Bounds on the lowest ²A₁ and ⁴B₂ levels of Li₂H₂⁵⁺ (centred triangle, R = 1.25 bohr)

Three electrons move in the continuum around fixed nuclei: Li(2), H(1) and H(2) form an equilateral triangle, at a distance R from Li(1) at its centre, where R = 1.25. In atomic units Ĥ = h₁ + h₂ + h₃ + 1/r₁₂ + 1/r₁₃ + 1/r₂₃, with h = −∇²/2 − 3/r_Li(1) − 3/r_Li(2) − 1/r_H(1) − 1/r_H(2). Energies omit the nuclear repulsion, 2·3/1.25 + 9/1.25 + 1/2.165 + 2·3/2.165 ≈ 15.233. The point group is C2v, with Li(1) at (0, 0, −0.31), Li(2) at (0, 0, 0.94), H(1) at (0, 1.08, −0.94) and H(2) at (0, −1.08, −0.94). In each of the sectors ²A₁ (totally symmetric) and ⁴B₂ (transforming like y), the levels are E₀ ≤ E₁ ≤ …, with each multiplet counted once. Enclose E₀.

Bounds are rounded outwards (lower ones and ρ down, upper ones up). Percentage gaps come from the printed numbers.

The simplest bound unites the centres. With the hydrogen-like g_A = −∇²/2 − 8/r_A, h = (3/8)g_Li(1) + (3/8)g_Li(2) + (1/8)g_H(1) + (1/8)g_H(2), so dropping the repulsion and filling each g's shells gives at least −72 for doublets (1s² 2s) and −48 for quartets (1s 2s 2p). The states of h below −1.63 are counted by the eigenvalues above 1 of its Birman–Schwinger kernel. Expanding that in 2024 Sturmians, with a bound on the rest, shows that eigenvalue number 28 is at most 0.979, so there are only 27: 12×a₁ + 6×b₂ + 6×b₁ + 3×a₂. Gaussian orbitals |i⟩ approximate those, and 2×b₁ + 3×a₁ + b₂ more allow for correlation. Bounds on their residuals prove h ≥ Σ eᵢ|i⟩⟨i| − 1.63(1 − P), where P projects on all 33. These are the main ones used below, with their radius about the centre of charge, their mean inverse distance from each kind of centre (which shows where they sit) and their e:

orbital | √⟨r²⟩ | ⟨1/r_Li(1)⟩ | ⟨1/r_Li(2)⟩ | ⟨1/r_H(1)⟩ | e
1a₁ | 0.704 | 2.49 | 1.32 | 0.71 | −8.721
2a₁ | 0.989 | 1.46 | 2.57 | 0.57 | −7.495
1b₂ | 1.26 | 1.01 | 0.72 | 0.86 | −4.685
1b₁ | 1.23 | 0.99 | 0.83 | 0.59 | −4.367
3a₁ | 1.5 | 1.05 | 0.59 | 0.94 | −4.205
4a₁ | 1.4 | 1.02 | 0.98 | 0.61 | −3.682
2b₂ | 1.6 | 0.71 | 0.83 | 0.74 | −3.482
1a₂ | 1.9 | 0.63 | 0.55 | 0.55 | −2.779
3b₂ | 2.3 | 0.64 | 0.50 | 0.53 | −2.541
4b₂ | 2.3 | 0.51 | 0.56 | 0.54 | −2.150

Without repulsion a configuration has its bare energy, the sum of its e. Bazley's projection restores part of the repulsion: by Cauchy–Schwarz, 1/r₁₂ is at least the operator that is (Q r₁₂ Q)⁻¹ on a set Q of orbital pairs and 0 elsewhere. One use of it is to split Ĥ into pairs, as half the sum of hᵢ + hⱼ + 2/rᵢⱼ. Each term is then above −14.648 (³A₁) as a triplet and −15.121 (¹A₁) as a singlet. That gives (3/4)(−14.648 − 15.121) ≥ −22.327 for doublets, which have on average 3/2 pairs of each kind, and (3/2)(−14.648) ≥ −21.972 for quartets, whose three pairs are all triplets. With the three projected repulsions kept together, a state with an electron outside P is only known to lie above the other two electrons' bound plus that electron's −1.63. That is a ceiling on the bounds, at −16.172 − 1.63 = −17.802 for doublets and −15.422 − 1.63 = −17.052 for quartets. With all pairs in Q, the sectors with the lowest bounds are:

sector | lowest configuration | bare | configurations | E₀ ≥
²A₁ | (1a₁)² 2a₁ | −8.721 − 8.721 − 7.495 = −24.937 | 3286 | −21.699
²B₂ | (1a₁)² 1b₂ | −8.721 − 8.721 − 4.685 = −22.127 | 2918 | −19.357
²B₁ | (1a₁)² 1b₁ | −8.721 − 8.721 − 4.367 = −21.809 | 3062 | −18.969
²A₂ | (1a₁)² 1a₂ | −8.721 − 8.721 − 2.779 = −20.221 | 2702 | −17.880
⁴B₂ | 1a₁ 2a₁ 1b₂ | −8.721 − 7.495 − 4.685 = −20.901 | 1347 | −18.675
⁴A₁ | 1a₁ 2a₁ 3a₁ | −8.721 − 7.495 − 4.205 = −20.421 | 1403 | −18.361
⁴B₁ | 1a₁ 2a₁ 1b₁ | −8.721 − 7.495 − 4.367 = −20.583 | 1403 | −18.272
⁴A₂ | 1a₁ 2a₁ 1a₂ | −8.721 − 7.495 − 2.779 = −18.995 | 1303 | −17.151

The next bare energies in ²A₁ are 1a₁ (2a₁)² at −23.711, (1a₁)² 3a₁ at −21.647 and (1a₁)² 4a₁ at −21.124. The next bare energies in ⁴B₂ are 1a₁ 2a₁ 2b₂ at −19.698, 1a₁ 2a₁ 3b₂ at −18.757 and 1a₁ 2a₁ 4b₂ at −18.366. With Q limited to pairs of the lowest orbitals (43 s in all), the ceiling and the first two levels' bounds are:

orbitals | ²A₁ ceiling | E₀ ≥ | E₁ ≥ | ⁴B₂ ceiling | E₀ ≥ | E₁ ≥
2 | −17.904 | −21.969 | −20.860 | −17.109 | −20.165 | −18.962
3 | −17.900 | −21.964 | −20.859 | −17.109 | −18.962 | −18.811
4 | −17.896 | −21.960 | −20.859 | −17.109 | −18.962 | −18.811
6 | −17.865 | −21.887 | −20.765 | −17.091 | −18.944 | −18.781
9 | −17.859 | −21.853 | −20.723 | −17.080 | −18.745 | −17.992
13 | −17.855 | −21.845 | −20.720 | −17.079 | −18.720 | −17.693
27 | −17.845 | −21.815 | −20.676 | −17.072 | −18.705 | −17.650
30 | −17.811 | −21.742 | −20.595 | −17.061 | −18.691 | −17.638
33 | −17.802 | −21.699 | −20.528 | −17.052 | −18.675 | −17.610

For a normalized ψ of K symmetrized correlated Gaussians, λ = ⟨Ĥ⟩ is an upper bound and r = (Ĥ − λ)ψ is the residual. If λ < ρ ≤ E₁, then (Ĥ − E₀)(Ĥ − ρ) ≥ 0, which gives Temple's E₀ ≥ λ − ‖r‖²/(ρ − λ). Even with half its kinetic energy, h is certified to stay above −14.3. So with T the electrons' kinetic energy and any s > 0, Ĥ + c ≥ (T + s)/2 for c = 42.9 + s/2. Dividing the product by Ĥ + c discounts the residual's short wavelengths, and gives the weighted bound E₀ ≥ λ − μ(ρ + c)/(ρ − λ) for a certified μ ≥ 2⟨r|(T + s)⁻¹|r⟩. Both norms are rounded up far enough to cover the rounding of λ.

²A₁ has ρ = −20.528, s = 10 and c = 47.9:

K | λ | ‖r‖² | μ | Temple's bound | weighted bound | seconds
2 | −20.425 | 68.8 | 1.51 | no bound | no bound | 0.3
4 | −21.059 | 58.1 | 0.569 | −130.5 | −50.390 | 0.6
8 | −21.316 | 42.4 | 0.284 | −75.2 | −31.182 | 1.3
16 | −21.420 | 30.7 | 0.118 | −55.9 | −25.041 | 3.1
32 | −21.473 | 20.8 | 0.0392 | −43.5 | −22.609 | 9.1
64 | −21.488 | 10.5 | 0.0114 | −32.5 | −21.814 | 29
128 | −21.4929 | 5.61 | 0.00275 | −27.31 | −21.5710 | 120

In the last row ρ − λ = 0.9649, so the weighted bound subtracts 0.00275·27.372/0.9649 ≤ 0.0781.

⁴B₂ has ρ = −17.61, s = 10 and c = 47.9:

K | λ | ‖r‖² | μ | Temple's bound | weighted bound | seconds
2 | −17.708 | 49.0 | 1.12 | −517.8 | −363.880 | 0.2
4 | −18.311 | 40.4 | 0.378 | −76.0 | −34.645 | 0.5
8 | −18.487 | 32.5 | 0.167 | −55.6 | −24.255 | 1.2
16 | −18.554 | 21.3 | 0.0749 | −41.2 | −20.958 | 3.2
32 | −18.588 | 13.1 | 0.0263 | −32.0 | −19.403 | 11
64 | −18.599 | 7.22 | 0.00754 | −25.90 | −18.830 | 30
128 | −18.6020 | 3.79 | 0.00176 | −22.43 | −18.6558 | 110

In the last row ρ − λ = 0.9920, so the weighted bound subtracts 0.00176·30.29/0.9920 ≤ 0.0538.

Here are the lower bounds together. In brackets is each one's gap to the best upper bound, relative to the ionization energy (the ion's ground energy, from a separate trial function, less this level's upper bound: −16.091 + 21.492 = 5.401 for ²A₁) and the mean electron repulsion (2.175 for ⁴B₂).

method | ²A₁ | ⁴B₂
united centres | −72 (935%) | −48 (1352%)
bare | −24.937 (64%) | −20.901 (106%)
pairs | −22.327 (15%) | −21.972 (155%)
Bazley, 33 orbitals | −21.699 (3.8%) | −18.675 (3.4%)
Temple | −27.31 (108%) | −22.43 (176%)
weighted | −21.5710 (1.4%) | −18.6558 (2.5%)
E₀ ∈ | [−21.5710, −21.4929] | [−18.6558, −18.6020]

⁴B₂ − ²A₁ is in [2.8371, 2.9690], and the first row whose bound on ⁴B₂ proves that order is "bare". Adding at least 15.233 for the centres puts ²A₁ above −6.338, at least 5.384 above separated ground-state Li⁺ + Li²⁺ + H⁺ + H⁺ (at most −(3 − 5/16)² − 9/2 ≤ −11.722, by a screened 1s² trial function). Adding at least 15.233 for the centres puts ⁴B₂ above −3.423, at least 6.077 above separated ground-state Li²⁺ + Li²⁺ + H + H⁺ (−9/2 − 9/2 − 1/2 = −9.5). The lowest doublet is ²A₁, as the same methods give ²B₂ ≥ −19.357, ²B₁ ≥ −18.969 and ²A₂ ≥ −17.880. The lowest quartet is ⁴B₂, as the same methods give ⁴A₁ ≥ −18.361, ⁴B₁ ≥ −18.272 and ⁴A₂ ≥ −17.151. The last trial functions have these means, which are not bounds (Σ runs over the electrons or their pairs, and equivalent centres are averaged):

state | kinetic energy | r₁₂ | Σ1/rᵢⱼ | Σ1/r_Li(1) | Σ1/r_Li(2) | Σ1/r_H(1)
²A₁ | 12.281 | 1.21 | 3.233 | 5.970 | 5.031 | 2.001
⁴B₂ | 11.254 | 1.59 | 2.175 | 4.742 | 4.477 | 2.187